Building the Kantorovich potential of four electrons on 13 sites of a honeycomb lattice

A finite lattice model has four electrons, at most two per site. Along two unit vectors at 60°, the sites are A (6,0), B (5,1), C (5,2), D (3,3), E (4,3), F (1,4), G (2,4), H (4,4), J (0,5), K (2,5), L (3,5), M (1,6), P (3,6):

         A
        B
         C
      D E
   F G   H
  J   K L
     M   P

The Coulomb pair energy 60/r is rounded to w = 60, 35, 30, 23, 20, 17, 17, 15, 14, 13, 12, 11 at squared distances r² = 1, 3, 4, 7, 9, 12, 13, 16, 19, 21, 27, 31. A pair on one site has w = 90. The mean occupations are ρ = A 0.2, B 0.4, C 0.4, D 0.6, E 0.2, F 0.2, G 0.2, H 0.2, J 0.2, K 0.4, L 0.2, M 0.2, P 0.6. A plan is a mixture of configurations (lists of occupied sites) with these means, and V is the least mean repulsion of any plan. No quantum state with these occupations has less.

The pair energies are
   A  B  C  D  E  F  G  H  J  K  L  M  P
A 90 60 35 20 23 13 15 17 11 13 14 11 12
B    90 60 30 35 17 20 23 13 17 17 13 14
C       90 35 60 17 23 35 14 20 23 15 17
D          90 60 35 60 35 23 35 30 23 20
E             90 23 35 60 17 30 35 20 23
F                90 60 20 60 35 23 30 17
G                   90 30 35 60 35 35 23
H                      90 17 35 60 23 35
J                         90 30 20 35 17
K                            90 60 60 35
L                               90 35 60
M                                  90 30
P                                     90

Given any potential u on the sites, call a configuration's repulsion minus its sum of u its net energy. If c is the lowest of the 1651 net energies, averaging gives V ≥ c + Σ u_i ρ_i. Start from the Hartree potential Σ_j w_ij ρ_j, rounded: u = A 101, B 133, C 144, D 163, E 160, F 123, G 158, H 143, J 104, K 157, L 156, M 123, P 136. The lowest are BDKP, CDKP, with c = 151 − 133 − 163 − 157 − 136 = −438, so V ≥ −438 + 566.6 = 128.6.

If every lowest configuration has at most k electrons in a set S, but ρ(S) > k, raising u on S by δ gains δ(ρ(S) − k), until a fuller configuration ties. Each step scans many sets for an S with a large gain. It lists the configurations that are lowest, then one that ties with them soonest and its present net energy.
1. S = AFHJM has ρ = 1 but gets none from BDKP, CDKP. BDLM has 1 there, at 148 − 133 − 163 − 156 − 123 = −427, so δ = 11. Now u = (112, 133, 144, 163, 160, 134, 158, 154, 115, 157, 156, 134, 136), c = −438, V ≥ 139.6.
2. S = AJ has ρ = 0.4 but gets none from BDKP, BDLM, CDKP. AEGP has 1 there, at 131 − 112 − 160 − 158 − 136 = −435, so δ = 3. Now u = (115, 133, 144, 163, 160, 134, 158, 154, 118, 157, 156, 134, 136), c = −438, V ≥ 140.8.
3. S = EFJKM has ρ = 1.2 but gets 1 from AEGP, BDKP, BDLM, CDKP. AEFL has 2 there, at 131 − 115 − 160 − 134 − 156 = −434, so δ = 4. Now u = (115, 133, 144, 163, 164, 138, 158, 154, 122, 161, 156, 138, 136), c = −442, V ≥ 141.6.
4. S = FGHJKLMP has ρ = 2.2 but gets 2 from AEFL, AEFP, AEGP, BDKP, BDLM, BEFP, CDKP. BFHK has 3 there, at 147 − 133 − 138 − 154 − 161 = −439, so δ = 3. Now u = (115, 133, 144, 163, 164, 141, 161, 157, 125, 164, 159, 141, 139), c = −448, V ≥ 142.2.
5. S = J has ρ = 0.2 but gets none from AEFL, AEFP, AEGP, BDKP, BDLM, BEFP, BFHK, BGHM, CDKP. BDJL has 1 there, at 133 − 133 − 163 − 125 − 159 = −447, so δ = 1. Now u = (115, 133, 144, 163, 164, 141, 161, 157, 126, 164, 159, 141, 139), c = −448, V ≥ 142.4.

The lowest configurations can now be mixed into ρ, and such a plan attains the bound:
probability | configuration | repulsion | sum of u
0.4 | CDKP | 35 + 20 + 17 + 35 + 20 + 35 = 162 | 610
0.2 | AEFP | 23 + 13 + 12 + 23 + 23 + 17 = 111 | 559
0.2 | BDJL | 30 + 13 + 17 + 23 + 30 + 20 = 133 | 581
0.2 | BGHM | 20 + 23 + 13 + 30 + 35 + 23 = 144 | 592
Hence V = 0.4·162 + 0.2·111 + 0.2·133 + 0.2·144 = 142.4, which is 140.84 below the mean field, ½Σ_ij w_ij ρ_i ρ_j = 283.24. Relative to that 140.84, the gap was 9.8% initially, 2.0% after step 1, 0.57% after step 3 and 0.14% after step 4.

A state with this density exceeds V by its mean net energy above c. The next configurations are ADHM (1 above), AEFK (1 above), BDHM (1 above), BEFL (1 above), BEGP (1 above) and CDJL (1 above), which ties with two others. So any state with this density, quantum or classical, whose repulsion is at most 142.5 has at least 90% of its probability on the ten lowest ones.